A two-dimensional donor with Rashba coupling, in an in-plane Zeeman field

In effective atomic units, H = ½p² + 2(σ_xp_y − σ_yp_x) − 0.1σ_x − 1/r, with Pauli matrices σ. Enclose E, the lowest level with odd parity under x → −x combined with σ_x, in the 2D continuum.

Bounds, including intermediate ones, are rounded outwards (lower ones down, upper ones up). Gaps and percentages come from the printed numbers.

Without the attraction, H₀ has the lowest band ½p² − √((2p_y − 0.1)² + (2p_x)²). At its minimum the spin lies along the field, and the energy is E₀ = −2²/2 − 0.1 = −2.1. Below, a label (m, spin) stands for its normalized projection on the mirror sector, so that m = 0 with ↑ has the spinor (|↑⟩ − |↓⟩)/√2.

Absorbing the coupling into a matrix gauge field costs at most (4 + 4)/2, so the diamagnetic inequality gives E ≥ −2 − 4 − 0.1 = −6.1. Giving 0.245p² to the attraction puts its lowest level in this sector, n = 1/2, at −2/0.49. Then the band of H₀ − 0.245p² starts at −2²/1.02 − 0.1 ≥ −4.022. Together, E ≥ −8.104. From above, the trial function e^(−λr) with n, m, spin = 1/2, 0, ↑ has ⟨H⟩ = 0.5λ² − 2λ + 0.1, and λ = 2 gives E ≤ −1.9.

To prove E ≥ ε, show that H − ε has no negative eigenvalue. For a share t of the kinetic energy, write H − ε = [t(p² + λ²)/2 − 1/r] + W. The bracket is diagonal in the Sturmians, which are Coulomb functions with the common exponent λ and ⟨1/r⟩ = 1. Its entries are tλn − 1, with n = radial nodes + |m| + ½, so only the first few are negative. If W ≥ 0, then W ≥ WP(PWP)⁻¹PW for any projector P (Aronszajn), and with P on a few Sturmians that leaves a finite matrix. For one function φ, with w = ⟨s, Wφ⟩ on each Sturmian s, the determinant changes sign, so that one negative eigenvalue is lifted, if ⟨φ, Wφ⟩ + Σw²/(tλn − 1) < 0. Sturmians left out of a table have w = 0.

Take t = 0.38, λ = 3.5 and ε = −5.66. Then the band of H₀ − 0.19p² starts at −2²/1.24 − 0.1 ≥ −3.32581. That is at least ε + tλ²/2 = −3.3325, so W ≥ 0. For the single Sturmian φ with n, m, spin = 1/2, 0, ↑,
  Wφ = [1.085/r − 0.465 + 2(σ_xp_y − σ_yp_x) − 0.1σ_x]φ.
The table has each operator's element between s and φ at λ = 1. By scaling, w is their sum with the weights −0.465/3.5 ≈ −0.13286, 2 and −0.1/3.5 ≈ −0.028571, plus 1.085 for s = φ.
s (n, m, spin) | overlap | σ_xp_y − σ_yp_x | σ_x | w | tλn − 1 | w²/(tλn − 1)
1/2, 0, ↑ | 1/2 | 0 | −1/2 | 1.033 | −0.335 | −3.185
3/2, 0, ↑ | −1/2 | 0 | 1/2 | 0.05214 | 0.995 | 0.0027
3/2, 1, ↓ | 0 | √2/2 | 0 | 1.414 | 0.995 | 2.009
The last column and ⟨φ, Wφ⟩ = 1.033 add up to −0.14 < 0. That lifts the bracket's only negative entry, so E ≥ −5.66.

A mixture φ = Σ c·s does better, at t = 0.37, λ = 3 and ε = −5.05. Then the band of H₀ − 0.185p² starts at −2²/1.26 − 0.1 ≥ −3.27461. That covers ε + tλ²/2 = −3.385. With ⟨X⟩ for ⟨s, Xφ⟩ at λ = 3,
  w = ⟨s, Wφ⟩ = 1.89·n·c + 0.55⟨1⟩ + 2⟨σ_xp_y − σ_yp_x⟩ − 0.1⟨σ_x⟩.
s (n, m, spin) | c | ⟨1⟩ | ⟨σ_xp_y − σ_yp_x⟩ | ⟨σ_x⟩ | w | tλn − 1 | w²/(tλn − 1)
1/2, 0, ↑ | 15 | 2.5000 | −4.2426 | −2.5000 | 7.3148 | −0.445 | −120.24
3/2, 0, ↑ | 0 | −2.1667 | 0 | 2.1667 | −1.4084 | 0.665 | 2.9828
3/2, 1, ↑ | 0 | 0 | 0 | −3.0000 | 0.30000 | 0.665 | 0.135
3/2, 1, ↓ | −6 | −3.00000 | 11.3137 | 0 | 3.9674 | 0.665 | 23.670
5/2, 0, ↑ | −1 | −0.833333 | 4.24264 | 0.833333 | 3.2186 | 1.775 | 5.8363
5/2, 1, ↑ | 0 | 0 | 0 | 1.7321 | −0.17321 | 1.775 | 0.0169
5/2, 1, ↓ | 0 | 1.73205 | 0 | 0 | 0.95263 | 1.775 | 0.511
7/2, 0, ↑ | 0 | 0.50000 | 0 | −0.50000 | 0.32500 | 2.885 | 0.0366
7/2, 1, ↓ | 0 | 0 | −1.7321 | 0 | −3.4642 | 2.885 | 4.1597
Here Σ cw = 82.70 and the last column sums to −82.89. Their total is negative, so E ≥ −5.05.

Now P takes all Sturmians with n ≤ N. The upper bound is Rayleigh–Ritz's in the same shells, with its own λ, and both are checked in interval arithmetic.
N | functions | λ | t | lower | upper | gap/binding | seconds, given λ
1/2 | 1 | 3.5 | 0.38 | −5.66 | −1.9 | 1.3 | 0.009
3/2 | 4 | 3 | 0.387 | −5.12 | −4.72 | 0.14 | 0.01
5/2 | 9 | 3 | 0.376 | −4.999 | −4.925 | 0.026 | 0.01
9/2 | 25 | 3 | 0.37 | −4.97426 | −4.9725 | 6.1e-4 | 0.01
13/2 | 49 | 3 | 0.37 | −4.973629 | −4.973593 | 1.3e-5 | 0.01
19/2 | 100 | 3 | 0.37 | −4.973615405 | −4.973615309 | 3.3e-8 | 0.02
The binding energy obeys 2.873615309 ≤ E₀ − E ≤ 2.873615405, and relative gaps use its lower end. The earlier lower bounds fall short of the best upper one by 39% (diamagnetic inequality), 109% (shared kinetic energy), 24% (one-function projection) and 2.7% (mixture).

Perturbation theory from −2 adds 0.1 at first order, and −4 (|m| = 1) at second order. Its total, −5.900, is below the best lower bound by 32% of the binding energy.

Keeping only the lowest angular momenta, at N = 13/2 and the same λ, with t searched afresh:
max abs(m) | its weight in ψ at N = 19/2 (uncertified) | lower | upper
0 | 0.6614 | −5.55 | −1.8
1 | 0.3384 | −4.97378 | −4.97312
2 | 1.2e-4 | −4.973629 | −4.973593
3 | 3.2e-8 | −4.973629 | −4.973593
4 | 7.0e-12 | −4.973629 | −4.973593

The best Ritz function's moments (uncertified), with the first trial's in brackets, are ⟨1/r⟩ ≈ 4.73 (4.00), ⟨r⟩ ≈ 0.400 (0.500), ⟨σ_xp_y − σ_yp_x⟩ ≈ −2.67 (0) and ⟨σ_x⟩ ≈ −0.642 (−1.00).

Other levels, bounded the same way:
sector | level | lower | upper | level − E ≥ | ≤
even mirror parity | 1 | −5.1069 | −5.1068 | −0.1333 | −0.1331

The sector's lowest level of H + gσ_x is concave in g, and its slope is the mean ⟨σ_x⟩. So the chords between lower bounds at ±g and E ≤ −4.973615309 enclose that mean.
g | lower at g | lower at −g | mean ≥ | ≤
0.03 | −4.993000226 | −4.954457154 | −0.6462 | −0.6386
0.003 | −4.975543808 | −4.971689266 | −0.64284 | −0.64201
0.0003 | −4.973808143 | −4.973422689 | −0.64278 | −0.64206